Moment hierarchy for the spin-1/2 Heisenberg model on the J₁–J₂ Lieb lattice, J = (1, 0.6)

Spins 1/2 sit on the infinite J₁–J₂ Lieb lattice. Its 2D cell has three sites (A1, A2, B), and B(0,1) is B shifted by (0,1) cells. Each cell's eight bonds form two symmetry classes:
class 1, J₁ = 1: A1–B, A1–B(0,1), A2–B, A2–B(1,0) (first neighbours, making a connected net)
class 2, J₂ = 0.6: A1–A2, A1–A2(−1,0), A1–A2(0,1), A1–A2(−1,1) (second neighbours, making a connected net)
H = Σ J Sᵢ·Sⱼ counts each bond once, with ħ = 1. Bound the ground-state energy per site, e.

Bounds and proved ranges are rounded outwards (lower ends down, upper ends up). Gaps and percentages come from the printed numbers.

Let c₁, c₂ be the means of ⟨S·S⟩ over each class. Then e = (4/3)c₁ + 0.8 c₂. Adding angular momenta shows 2c₁ + c₂ ≥ −3/4 on a triangle (A1, A2, B) and 4c₁ + 4c₂ ≥ −2 on a square pyramid (B, A1, A1(0,−1), A2, A2(−1,0)). Multiplying by 8/15 and 1/15 and summing gives e ≥ −0.5334.

Any state bounds e from above. These repeat a unit along the given cell vectors, perhaps with commuting or disjoint gates on top, so that interval arithmetic can evaluate them on the infinite lattice.
optimized unit | repeated by | e ≤
three unentangled spins | (1,0) (0,1) | −0.2694
three spins with 8 commuting gates exp(−iθSᶻSᶻ), one a bond, in local axes | (1,0) (0,1) | −0.3760
one 15-site cluster | (2,−1) (1,2) | −0.3848
one 12-site cluster joined by two 4-site gates | (2,0) (0,2) | −0.4091

The matrix ⟨P†Q⟩ over any list of operators is positive semidefinite in every state. A ground state averaged over symmetries keeps its energy, so entries can be equated under translations and 8 point operations, and many vanish or coincide by spin symmetries and time reversal. Optimizing over the remaining entries, or moments, is a semidefinite program, whose dual certificate is verified in interval arithmetic. Lists are centred on A1 and B, with 1 included, and reach is the sum of an operator's sites' distances from the centre, in bonds. For example, with A1, B, A2 as sites 0 to 2, the matrix's real part, summed over components, includes
P \ Q | S₀ | S₁ | S₂ | iS₀×S₁ | iS₀×S₂
S₀ | 3/4 | c₁ | c₂ | −c₁ | −c₂
S₁ | c₁ | 3/4 | c₁ | c₁ | 0
S₂ | c₂ | c₁ | 3/4 | 0 | c₂
iS₀×S₁ | −c₁ | c₁ | 0 | 3/8 − (1/2)c₁ | (1/2)c₁
iS₀×S₂ | −c₂ | 0 | c₂ | (1/2)c₁ | 3/8 − (1/2)c₂

rung | operators added (how many at each centre) | moments | e ≥ | relative gap to −0.4091 | uncertified c₁, c₂ | seconds
1 | Sᵢ to reach 1 (7+5) | 7 | −0.8084 | 98% | −0.313, −0.489 | <0.1
2 | Sᵢ to reach 4 (61+61) | 67 | −0.8084 | 98% | −0.312, −0.489 | <0.1
3 | Sᵢ·Sⱼ on bonds to reach 4 (36+32) | 131 | −0.5373 | 31% | −0.220, −0.304 | 0.1
4 | Sᵢ×Sⱼ on bonds to reach 6 (78+72) | 442 | −0.4963 | 21% | −0.270, −0.171 | 0.4
5 | rank-2 SᵢSⱼ on bonds to reach 4 (36+32) | 442 | −0.4912 | 20% | −0.256, −0.188 | 0.4
6 | products of spins two steps apart to reach 2 (69+42) | 1003 | −0.4772 | 17% | −0.259, −0.164 | 1
7 | three-spin products to reach 2 (60+24) | 1365 | −0.4594 | 12% | −0.249, −0.159 | 2
8 | Sᵢ·Sⱼ on bonds to reach 6 (78+72); Sᵢ×Sⱼ on bonds to reach 8 (136+136); rank-2 SᵢSⱼ on bonds to reach 6 (78+72); products of spins two steps apart to reach 3 (117+114); three-spin products to reach 4 (220+184) | 4397 | −0.4526 | 11% | −0.246, −0.156 | 34
Rank 2 is the symmetric traceless part of the tensor product, and pairs two steps apart get all three products. Three-spin products live on connected triples, as Sᵢ(Sⱼ·Sₖ) and Sᵢ·(Sⱼ×Sₖ). The levels of a square pyramid require 4c₁ + 4c₂ ≥ −2, but rungs 1, 2 and 3 have −3.208, −3.204 and −2.096. Rung 4 has −1.764.

Starting from rung 7's −0.4594, each group of operators is either dropped or extended by one shell, and the extensions' gains were used to choose rung 8:
operators | e ≥ if dropped | next reach (how many) | moments | e ≥ if extended
Sᵢ | −0.4699 | 5 (91+85) | 1717 | −0.4594
Sᵢ·Sⱼ on bonds | −0.4595 | 5 (66+60) | 1521 | −0.4593
Sᵢ×Sⱼ on bonds | −0.4702 | 7 (120+108) | 1778 | −0.4579
rank-2 SᵢSⱼ on bonds | −0.4594 | 5 (66+60) | 1521 | −0.4594
products of spins two steps apart | −0.4628 | 3 (117+114) | 1646 | −0.4588
three-spin products | −0.4772 | 3 (140+88) | 1683 | −0.4554
Dropping three-spin products costs most, 0.0178 or 35% of that rung's gap. Of the extensions that were run, that of three-spin products gains most, 0.004 or 8.0% of that rung's gap. Adding Sᵢ·Sⱼ on bonds gained 0.2711 at first, but only 0.0001 of that is lost by dropping them now.

Rung 8 raises the −0.5334 worked out above to −0.4526, with a separate certificate that isn't printed. So −0.4526 ≤ e ≤ −0.4091, which is 0.1397 to 0.1832 below the unentangled state's −0.2694. Diagonalizing 18 sites with periods (2,−2) (1,2) gives an uncertified −0.4331. Minimizing and maximizing a mean under rung 7 and e ≤ −0.4091 bounds it too.
symmetry-averaged mean | rung 8, uncertified | best trial state | proved range
c₁ | −0.246 | −0.218 | −0.308 to −0.129
c₂ | −0.156 | −0.148 | −0.296 to 0.002
S·S on A1–A1(1,0) (2 steps) | 0.042 | not run | −0.309 to 0.239
S·S on A1–A1(0,1) (2 steps) | 0.196 | not run | ≥ −0.023
S·S on A1–B(0,−1) (3 steps) | −0.083 | not run | ≥ −0.364
S·S on A1–A2(1,0) (3 steps) | −0.055 | not run | −0.284 to 0.218
S·S on A1–A1(2,0) (4 steps) | 0.033 | not run | not run

At other values of J₂, rung 7 and a state with commuting gates, its repeating unit and angles chosen afresh for each row, give these bounds, beside the rung's uncertified means:
J₂ | e ≥ | e ≤ | relative gap | c₁ | c₂ | S·S on A1–A1(1,0)
0 | −0.4814 | −0.4619 | 4.2% | −0.36 | 0.22 | 0.19
0.2 | −0.4242 | −0.4043 | 4.9% | −0.36 | 0.21 | 0.17
0.4 | −0.4241 | −0.3574 | 19% | −0.28 | −0.11 | 0.01
0.8 | −0.5090 | −0.4270 | 19% | −0.21 | −0.21 | 0.07
1 | −0.5724 | −0.4920 | 16% | −0.17 | −0.26 | 0.11
1.4 | −0.7256 | −0.6407 | 13% | −0.11 | −0.31 | 0.16